Ground-state positivity for eight Pauli strings on five qubits

Each site has a spin ½ with Pauli matrices X, Y, Z, and a string is a product of these. Without a trial state, bound ⟨O⟩ from below in every ground state, for
  H = −X₃ + Y₁Z₃ + 2Z₂X₃ + 2Y₂Z₃ + 2X₂Y₃ − 2Y₃X₄ + 2X₃Y₄ + 2Z₁Z₂Z₅
    O = Y₃X₄

No operator A can lower a ground state's energy E₀, so ⟨A†[H, A]⟩ = ⟨A†(H − E₀)A⟩ ≥ 0. Write Re for the Hermitian part. Squares have nonnegative means in any state. Take
  A₁ = 3Y₄ + iY₃Z₄
    [H, A₁] = 2Z₃Z₄ + 2Y₁X₃Z₄ − 4Z₂Z₃Z₄ + 4Y₂X₃Z₄ − 12iY₃Z₄ − 4Y₄
    Re(A₁†[H, A₁]) = −24 + 2X₃ − 2Y₁Z₃ − 4Z₂X₃ − 4Y₂Z₃ + 40Y₃X₄
  A₂ = 4Y₃X₄ + X₃ + Y₁Z₃ + 2Z₂X₃ − 2Y₂Z₃ + iZ₃X₄ + iY₁X₃X₄ − 2iZ₂Z₃X₄ + 2iY₂X₃X₄
    A₂†A₂ = 36 − 8X₃ + 8Y₁Z₃ + 16Z₂X₃ + 16Y₂Z₃
Let W = 4Re(A₁†[H, A₁]) + A₂†A₂, and compare it with O term by term:
operator | coefficient in W | in 160·O
Y₃X₄ | 4·40 = 160 | 160
X₃ | 4·2 − 8 = 0 | 0
Y₁Z₃ | 4·(−2) + 8 = 0 | 0
Z₂X₃ | 4·(−4) + 16 = 0 | 0
Y₂Z₃ | 4·(−4) + 16 = 0 | 0
1 | 4·(−24) + 36 = −60 | 0
So 160·O = W + 60. As ⟨W⟩ ≥ 0, ⟨O⟩ ≥ 3/8 = 0.375.

Numerically (uncertified) the least mean is 0.457, of which the bound proves 82%.